Bounds on the pair-binding energy of an 11-site piece of the triangular lattice in the attractive Hubbard model

The sites, with one orbital each, lie on a triangular grid:

 1   2           3
       4   5   6   7
     8   9  10
      11

The 16 nearest-neighbour bonds are 1–2, 4–5–6–7, 8–9–10, 2–4, 3–6, 3–7, 4–8, 4–9, 5–9, 5–10, 6–10, 8–11 and 9–11. The Hamiltonian is H = −Σ tᵢⱼhᵢⱼ + U Σ nᵢ↑nᵢ↓, where hᵢⱼ = Σσ (c†ᵢσ cⱼσ + h.c.) hops along a bond. The hopping tᵢⱼ is −0.3 on 4–9, and −1 on the other bonds, with U = −1.

E(N) is the lowest energy of this finite lattice model with N electrons and any spin. We bound Δ = E(6) + E(4) − 2E(5).

Bounds are rounded outwards (lower ones down, upper ones up). Differences and percentages come from the printed numbers.

The one-electron levels are −2.2269, −1.7617, −1 (four times), 0.2378, 1, 1.3406, 2.1446 and 3.2656, so five free electrons leave an open shell, with one in the four orbitals at −1.

energy | N = 4 | N = 5 | N = 6 | second difference
free electrons | −7.9772 | −8.9772 | −9.9772 | 0.0000
least interaction energy | −2 | −2 | −3 | −1
best determinant found (upper bounds) | −8.486 | −9.724 | −11.233 | −0.271
Lanczos vector (upper bounds) | −8.577 | −9.812 | −11.374 | −0.327

The Lanczos vectors have spins 0, 1/2 and 0. To prove Δ < 0, a lower bound on E(5) must exceed the mean of its neighbours' upper bounds, −9.9755. For each N we minimize ⟨H⟩ over moments for which ⟨A†B⟩ is a positive semidefinite matrix and ⟨A†(Σnᵢ − N)⟩ = 0, averaging over the symmetry (3↔7), and verify the dual solution in interval arithmetic. For N = 5 every multiplet has a member with total Sᶻ = ½, so that is fixed too. Rung 0 draws A and B from 1, cᵢσ, nᵢ, nᵢ↑nᵢ↓, cᵢ↑cᵢ↓ and the spins Sᵢ, and each later rung adds a family, all together with adjoints, spin-rotated images and i ↔ j.

rung | added | most moments | seconds | E(4) ≥ | E(5) ≥ | E(6) ≥ | Δ ≥ | Δ ≤
0 | – | 625 | 0.3 | −9.978 | −10.978 | −12.978 | −3.332 | 2.005
1 | nᵢ↓cᵢ↑ on the 11 sites | 899 | 0.5 | −8.684 | −10.078 | −11.727 | −0.787 | 0.205
2 | c†ⱼ↓cᵢ↑cᵢ↓ on the 16 bonds | 2496 | 6.9 | −8.649 | −9.995 | −11.661 | −0.686 | 0.039

No rung decides the sign of Δ, which the trial states put at −0.327. The last brackets on the three energies are 0.072, 0.183 and 0.287 wide, which makes that on Δ 0.725 wide, or 222% of the trial states' |Δ|.

Rung 2 gives these bounds when it is told less about the sector. With only the mean number fixed, it admits an equal mixture of 4 and 6 electrons, so no list of operators could prove Δ < 0.

rung 2 with | E(4) ≥ | E(5) ≥ | E(6) ≥ | Δ ≥ | Δ ≤
no condition on Sᶻ | −8.649 | −10.204 | −11.661 | −0.686 | 0.457
only ⟨Σnᵢ⟩ = N | −8.649 | −10.204 | −11.661 | −0.686 | 0.457

These are some of the last rung's uncertified moments, with the symmetry-averaged trial states' in brackets.

moment | N = 4 | N = 5 | N = 6
⟨n₁⟩ | 0.069 (0.069) | 0.089 (0.078) | 0.193 (0.093)
⟨n₂⟩ | 0.304 (0.314) | 0.312 (0.311) | 0.462 (0.340)
⟨n₃⟩ | 0.063 (0.060) | 0.105 (0.090) | 0.199 (0.244)
⟨n₄⟩ | 0.748 (0.780) | 0.699 (0.753) | 0.729 (0.759)
⟨n₅⟩ | 0.530 (0.507) | 0.716 (0.742) | 0.751 (0.648)
⟨n₆⟩ | 0.616 (0.615) | 0.765 (0.760) | 0.863 (1.058)
⟨n₈⟩ | 0.347 (0.334) | 0.527 (0.549) | 0.610 (0.571)
Σ⟨nᵢ↑nᵢ↓⟩ | 0.858 (0.715) | 1.256 (0.952) | 1.792 (1.544)

Around other electron numbers, rung 2 gives:

N | E(N) ≥ | E(N) ≤ | Δ ≥ | trial Δ | Δ ≤
2 | −4.716 | −4.670 | – | – | –
3 | −6.585 | −6.527 | −0.311 | −0.193 | −0.077
4 | −8.649 | −8.577 | 0.574 | 0.815 | 0.959
5 | −9.995 | −9.812 | −0.686 | −0.327 | 0.039
6 | −11.661 | −11.374 | −0.212 | 0.344 | 0.918
7 | −12.965 | −12.592 | −0.960 | −0.308 | 0.438
8 | −14.483 | −14.118 | −0.466 | 0.344 | 1.074
9 | −15.737 | −15.300 | – | – | –